Pairing of 17 active spin-½ atoms in shells of a 2:1 prolate trap: quasi-spin bounds

Above four frozen levels, the model keeps four levels at ε = 0, 1, 2, 3 (in model units), with room for 6, 6, 10, 10 time-reversed pairs. Of the 17 spin-½ atoms, one in level 4 stays unpaired (seniority 1), and its fixed energy 3 is left out. With p_j pairs in level j, and S₊ = Σ S_j₊ creating a pair in any state,
H = 2 p₂ + 4 p₃ + 6 p₄ − G S₊S₋, G = 0.25.
Bound the lowest energy E in this sector.

Bounds are rounded outwards (lower ones down, upper ones up), and the terms that go into them to the safe side. Gaps come from the printed numbers, unless stated otherwise.

Blocking leaves Ω = 6, 6, 10, 9 places for 8 pairs. The levels are quasi-spins 3, 3, 5, 9/2, with S_j₊S_j₋ = p_j(Ω_j − p_j + 1). The Fermi sea p = (6, 2, 0, 0) gives E ≤ 4 − 0.25·(6·1 + 2·5) = 0. The total quasi-spin is ≤ 31/2, so its Casimir gives S₊S₋ ≤ 8·24 = 192 and E ≥ 4 − 0.25·192 = −44. The state φ that attains 192 fills each level to 8/31, and has energy (8/31)·106 − 48 ≤ −20.64.

Schur complement. The state φ draws 8 of 31 places without replacement, so its energy variance is (8·23/30)·[508/31 − (106/31)²] ≤ 28.797. Orthogonal to φ the quasi-spin is ≤ 29/2, so S₊S₋ ≤ 7·23 and H ≥ 4 − 0.25·161 = −36.25. With φ's energy rounded down, the lower root of (−20.646 − E)(−36.25 − E) = 28.797 gives E ≥ −37.92.

Pair vibrations (RPA). Close the lowest level, with six pairs and energy 0. Let b = S_j₋/√Ω_j above and S_j₊/√Ω_j below. Then b†b is at most the number of excitations and [b, b†] ≤ 1, so Bogoliubov's sum of squares for true bosons, if stable, still bounds H from below. Give the bosons the coupling 0.057, and bound the other 0.193 of G by the Casimir. The modes solve
6/z + 6/(2 − z) + 10/(4 − z) + 9/(6 − z) = 1/0.057.
At z = 1.131 the left side is at most 5.3051 + 6.9045 + 3.4856 + 1.8485 < 1/0.057, so this chemical potential is stable, and the root below that is ≤ 0.759. Its shift from the closed level gives the zero-point energy, and the two extra pairs count at the chemical potential, so E ≥ 0 + 2·1.131 − (0.759 − 0) − 0.193·192 ≥ −35.56.

Two-level pieces. Write H as a sum of three pieces, each with one step of the spectrum and a share of G, so that E is at least the sum of their minima. With q pairs above level k, a piece is tridiagonal in q, for two quasi-spins that Perron–Frobenius makes maximal.
k | piece | quasi-spins | q | lowest ≥
1 | 2 q − 0.09 S₊S₋ | 3, 25/2 | 2 to 8 | −6.031
2 | 2 q − 0.0975 S₊S₋ | 6, 19/2 | 0 to 8 | −10.938
3 | 2 q − 0.0625 S₊S₋ | 11, 9/2 | 0 to 8 | −9.323
Piece 1 has diagonal (−0.86, −1.11, −1, −0.53, 0.3, 1.49, 3.04) and off-diagonal −0.09·(√414, √880, √1260, √1440, √1330, √864). Shifted by 6.031, its pivots are 5.17, 4.27, 3.36, 2.47, 1.60, 0.792, 0.23 > 0.
Summing all three, E ≥ −26.30.

Barta. No off-diagonal element of H is positive, so E is at least the least local energy Hψ/ψ of any ψ > 0. With the amplitude Π x_j^p_j on each placement of the 8 pairs, Hψ/ψ = Σ 2ε_j p_j − G[8 + (Σ p_j/x_j)(Σ (Ω_j − p_j) x_j)]. For x = 1, 0.716, 0.558, 0.456, the five lowest of the 157 fillings p and the highest are
(0, 0, 0, 8): 48 − 0.25·(8 + 17.544·16.332) ≥ −25.64
(0, 0, 8, 0): 32 − 0.25·(8 + 14.337·15.516) ≥ −25.62
(6, 2, 0, 0): 4 − 0.25·(8 + 8.794·12.548) ≥ −25.59
(0, 6, 2, 0): 20 − 0.25·(8 + 11.965·14.568) ≥ −25.58
(0, 0, 1, 7): 46 − 0.25·(8 + 17.143·16.23) ≥ −25.56
(4, 0, 0, 4): 24 − 0.25·(8 + 12.77193·14.156) ≥ −23.20
So E ≥ −25.64.

The projected BCS state (S₁₊ + 0.74 S₂₊ + 0.57 S₃₊ + 0.45 S₄₊)⁸|blocked⟩/8! has a squared norm of about 11664, the t⁸ coefficient of (1 + t)⁶ (1 + 0.5476 t)⁶ (1 + 0.3249 t)¹⁰ (1 + 0.2025 t)⁹. It has ⟨p⟩ ≈ 2.76, 1.88, 2.10, 1.26 and, from unrounded values, Σ 2ε_j⟨p_j⟩ ≤ 19.71528 and ⟨S₊S₋⟩ ≥ 176.70895, so E ≤ 19.71528 − 0.25·176.70895 ≤ −24.4619. Barta's least and greatest local energies Hψ/ψ for a converged ψ > 0 (157 components, 20 ms) give −24.4646 ≤ E ≤ −24.4645, with ⟨p⟩ ≈ 2.77, 1.89, 2.08, 1.27. That upper bound is a gain of 24.4645 on the sea, of which this projected state misses 0.011%.

The column G = 0.25 gives the gap from each lower bound above to −24.4645, as a share of that gain. The other two use their own gains, and retuned, unrounded bounds.
method | G = 0.0625 | G = 0.25 | G = 1 | time
Casimir | 1026% | 80% | 15% | <1 ms
Schur | 957% | 55% | 1.2% | <1 ms
bosons | 161% | 45% | 9.1% | 70 ms
two-level pieces | 188% | 7.5% | 0.32% | 30 ms
Barta | 137% | 4.8% | 0.18% | 60 ms